An expectation value from energy bounds for a particle on the 4-sphere

(a) A particle on the unit 4-sphere has H = −∇² + V with V = 10 cos θ + 4 cos²θ (ħ²/2m = 1), where θ is the angle from a pole. E₀ is its lowest energy. Enclose ⟨cos²θ⟩₀, the average in the eigenstate of energy E₀.
(b) As in (a), with V = 10 cos θ + 10 cos²θ.

Bounds are rounded outwards (lower ones down, upper ones up). Gaps and percentages come from the rounded numbers as printed.

(a) The ground state has no node, so work among functions of θ alone. Here ∇²ψ = ψ″ + 3ψ′ cot θ, with weight sin³θ. With c = cos θ ∈ [−1, 1], V = 4c² + 10c.

If H + λO ≥ e, then E₀ + λ⟨O⟩₀ ≥ e. With an upper bound on E₀, each sign of λ bounds ⟨O⟩₀ from one side. Here O = c². Take ψ = 1 − 11c/6 + c², so that ψ′ = (11/6 − 2c) sin θ. Averaging over the normalized measure, ⟨cⁿ⁺²⟩/⟨cⁿ⟩ = (n + 1)/(n + 5) and odd moments vanish, so ⟨c²⟩ = 1/5, ⟨c⁴⟩ = 3/35 and ⟨c⁶⟩ = 1/21. Then
  norm = ⟨c⁴ − 11c³/3 + 193c²/36 − 11c/3 + 1⟩ = 3/35 + 193/180 + 1 = 2719/1260
  kinetic = ⟨−4c⁴ + 22c³/3 + 23c²/36 − 22c/3 + 121/36⟩ = −12/35 + 23/180 + 121/36 = 991/315
  potential = ⟨4c⁶ − 14c⁵/3 − 137c⁴/9 + 701c³/18 − 98c²/3 + 10c⟩ = 4/21 − 137/105 − 98/15 = −803/105
and E₀ ≤ (991/315 − 803/105)/(2719/1260) = −5672/2719 < −2.086. That decimal is used below.

For real W(θ), integrating ‖ψ′ + Wψ‖² by parts gives H = A†A + U, with A = d/dθ + W and U = V + div W − W², where div W = W′ + 3W cot θ. As A†A ≥ 0, H ≥ inf U, and a number lies under U if the difference can be written with no negative term.

With λ = 2, V becomes 6c² + 10c. For W = (−9c/10 − 61/40) sin θ,
  div W = −9c²/2 − 61c/10 + 9/10 and W² = −81c⁴/100 − 549c³/200 − 97c²/64 + 549c/200 + 3721/1600
  U = 81c⁴/100 + 549c³/200 + 193c²/64 + 231c/200 − 2281/1600
  U + 63/40 = (81/100)(c² + 61c/36 + 5/12)² + (3/200)(c + 3/8)² + 17/2560 ≥ 0
so H + 2O ≥ −63/40 = −1.575. Hence ⟨O⟩₀ ≥ (−63/40 + 2.086)/2 = 511/2000 > 0.255.

With λ = −2, V becomes 2c² + 10c. For W = (−12c/25 − 177/100) sin θ,
  div W = −12c²/5 − 177c/25 + 12/25 and W² = −144c⁴/625 − 1062c³/625 − 1161c²/400 + 1062c/625 + 31329/10000
  U = 144c⁴/625 + 1062c³/625 + 1001c²/400 + 763c/625 − 26529/10000
  U + 57/20 = (c + 3/8)²[(c + 1)(144c/625 + 162/125) + 1719/80000] + (c + 1)(c/128 + 3271/320000) + 329/204800 ≥ 0
so H − 2O ≥ −57/20 = −2.85. Hence ⟨O⟩₀ ≤ (−57/20 + 2.086)/(−2) = 191/500 = 0.382.

So 0.255 ≤ ⟨cos²θ⟩₀ ≤ 0.382, a gap of 50% of the observable's standard deviation (0.254). Numerically (uncertified) ⟨cos²θ⟩₀ ≈ 0.3280. On the same scale the lower bound misses it by 29%, and the upper by 21%.

(b) With c = cos θ ∈ [−1, 1], V = 10c² + 10c.

Take ψ = 1 − 5c/4, so that ψ′ = (5/4) sin θ. Averaging over the normalized measure, ⟨cⁿ⁺²⟩/⟨cⁿ⟩ = (n + 1)/(n + 5) and odd moments vanish, so ⟨c²⟩ = 1/5 and ⟨c⁴⟩ = 3/35. Then
  norm = ⟨25c²/16 − 5c/2 + 1⟩ = 5/16 + 1 = 21/16
  kinetic = ⟨−25c²/16 + 25/16⟩ = −5/16 + 25/16 = 5/4
  potential = ⟨125c⁴/8 − 75c³/8 − 15c² + 10c⟩ = 75/56 − 3 = −93/56
and E₀ ≤ (5/4 − 93/56)/(21/16) = −46/147 < −0.312.

With λ = 3, V becomes 13c² + 10c. For W = (−47c/25 − 32/25) sin θ,
  div W = −47c²/5 − 128c/25 + 47/25 and W² = −2209c⁴/625 − 3008c³/625 + 237c²/125 + 3008c/625 + 1024/625
  U = 2209c⁴/625 + 3008c³/625 + 213c²/125 + 42c/625 + 151/625
  U − 11/50 = (98/1875)(c + 9/14)² + (2209/625)c²(c + 32/47)² + c²/75 ≥ 0
so H + 3O ≥ 11/50 = 0.22. Hence ⟨O⟩₀ ≥ (11/50 + 46/147)/3 = 3917/22050 > 0.177.

With λ = −3, V becomes 7c² + 10c. For W = (−31c/30 − 22/15) sin θ,
  div W = −31c²/6 − 88c/15 + 31/30 and W² = −961c⁴/900 − 682c³/225 − 13c²/12 + 682c/225 + 484/225
  U = 961c⁴/900 + 682c³/225 + 35c²/12 + 248c/225 − 503/450
  U + 19/15 = (c + 1)[(c + 1/3)²(961c/900 + 3379/2700) + (c/2700 + 239/24300)] ≥ 0
so H − 3O ≥ −19/15 > −1.267. Hence ⟨O⟩₀ ≤ (−19/15 + 46/147)/(−3) = 701/2205 < 0.318.

So 0.177 ≤ ⟨cos²θ⟩₀ ≤ 0.318, a gap of 61% of the observable's standard deviation (0.230). Numerically (uncertified) ⟨cos²θ⟩₀ ≈ 0.2456. On the same scale the lower bound misses it by 30%, and the upper by 31%.